Is Seidl's plan optimal for four particles with a Lorentzian repulsion?

On a continuous line, the unit cells from x = 0 to 7 have constant densities ρ = A 0.15, B 0.45, C 0.95, D 0.95, E 0.9, F 0.45, G 0.15. Pairs at distance d repel with w = 2.25/(d² + 2.25). V is the least mean repulsion of any plan, a joint distribution of the 4 positions with density ρ.

Bounds on V are rounded outwards (lower ones down, upper ones up), and percentages come from the printed numbers. Numbers after “at least” are rounded down, and those after “within” up, as is the constant κ.

With ∫xρ = 13.95 and ∫x²ρ ≈ 57.133, the mean d² of a pair is at most (2/3)(57.133 − 194.603/4) ≈ 5.655, which would need a fixed centre of mass. As w is falling and convex in d², V ≥ 1.707.

The running totals of ρ are 0.15, 0.6, 1.55, 2.5, 3.4, 3.85, 4. Seidl's plan puts particles where they reach t, t + 1, t + 2 and t + 3, for t uniform in (0, 1), moving linearly through
t | positions | repulsion, at the unrounded positions
0 | 0, 2.42, 3.47, 4.56 | 2.191
0.15 | 1, 2.58, 3.63, 4.72 | 2.512
0.4 | 1.56, 2.84, 3.89, 5 | 2.671
0.5 | 1.78, 2.95, 4, 5.22 | 2.668
0.55 | 1.89, 3, 4.06, 5.33 | 2.670
0.6 | 2, 3.05, 4.11, 5.44 | 2.673
0.85 | 2.26, 3.32, 4.39, 6 | 2.505
1 | 2.42, 3.47, 4.56, 7 | 2.182
Integrating over t gives V ≤ 2.52707. The plan would be optimal if w were convex in d, but w is concave below d ≈ 0.866. The tangent at d = 1.5 stays under w down to 0, and using it on that stretch makes w convex and gives V ≥ 2.48674. The two differ because neighbours come within 1.06.

A plan on cell centres becomes a continuous one, with the same distances, when all particles slide together across their cells. This one gives V ≤ 2.694:
probability | cells | d | repulsion, rounded
0.15 | ACDE | 2, 3, 4, 1, 2, 1 | 0.3600 + 0.2000 + 0.1233 + 0.6923 + 0.3600 + 0.6923 = 2.4279
0.15 | BCDE | 1, 2, 3, 1, 2, 1 | 0.6923 + 0.3600 + 0.2000 + 0.6923 + 0.3600 + 0.6923 = 2.9969
0.1 | BCEE | 1, 3, 3, 2, 2, 0 | 0.6923 + 0.2000 + 0.2000 + 0.3600 + 0.3600 + 1.0000 = 2.8123
0.2 | BDDF | 2, 2, 4, 0, 2, 2 | 0.3600 + 0.3600 + 0.1233 + 1.0000 + 0.3600 + 0.3600 = 2.5633
0.15 | CCEF | 0, 2, 3, 2, 3, 1 | 1.0000 + 0.3600 + 0.2000 + 0.3600 + 0.2000 + 0.6923 = 2.8123
0.1 | CDEF | 1, 2, 3, 1, 2, 1 | 0.6923 + 0.3600 + 0.2000 + 0.6923 + 0.3600 + 0.6923 = 2.9969
0.15 | CDEG | 1, 2, 4, 1, 3, 2 | 0.6923 + 0.3600 + 0.1233 + 0.6923 + 0.2000 + 0.3600 = 2.4279

For a lower bound, take any plan and round each coordinate up or down at random, independently and without bias, to a mesh of spacing h. That adds a variance of h²/6 on average, so if w″ ≤ κ the repulsion rises by at most κh²/6 for each pair, or κh² in all. Here w″ peaks at d² = 2.25, and κ = 0.223 suffices. Whatever the plan, each cell's weight goes equally to its ends, giving node occupations m. So for any potential u on the nodes, the rounded plan costs at least the mesh bound, Σmu + min(repulsion − Σu), minimized over all their configurations. For h = 1, with an optimal u rounded:
x = 0, 1, 2, 3, 4, 5, 6, 7: m = 0.075, 0.3, 0.7, 0.95, 0.925, 0.675, 0.3, 0.075; u = 0.077, 0.379, 0.948, 1.255, 1.179, 0.846, 0.277, 0
Rounded down, Σmu is 3.7200 and the minimum is −1.2319, with particles at 0, 2, 4 and 5.

Finer meshes, with upper bounds from sliding plans across cells of side h (the best of which stands for V in gap/V), give
h | nodes | mesh bound | κh², rounded up | V ≥ | V ≤ | gap/V | time
1 | 8 | 2.488 | 0.223 | 2.265 | 2.694 | 17% | <0.01 s
1/2 | 15 | 2.538 | 0.056 | 2.482 | 2.558 | 3.0% | 0.01 s
1/4 | 29 | 2.5296 | 0.0140 | 2.5156 | 2.5373 | 0.86% | 0.03 s
1/8 | 57 | 2.5272 | 0.0035 | 2.5237 | 2.5298 | 0.24% | 0.2 s
1/16 | 113 | 2.52712 | 0.00088 | 2.52624 | 2.52768 | 0.057% | 3 s

The best of these bounds are 2.52624 ≤ V ≤ 2.52707, so Seidl's plan is within 0.033%, but not proved optimal. Changing the range in w = s/(d² + s), and taking the better of the mesh h = 1/8 and the bounds from Seidl's plan:
s | V ≥ | V ≤ | Seidl's plan | which is
0.25 | 0.5618 | 0.5619 | 0.5619 | optimal, as the tangent at d = 0.5 leaves w unchanged at all its distances
1 | 1.6064 | 1.6065 | 1.6065 | optimal, as the tangent at d = 1 leaves w unchanged at all its distances
6.25 | 3.7464 | 3.7498 | 3.7706 | too high by at least 0.55%
20.25 | 4.8881 | 4.8900 | 4.9335 | too high by at least 0.88%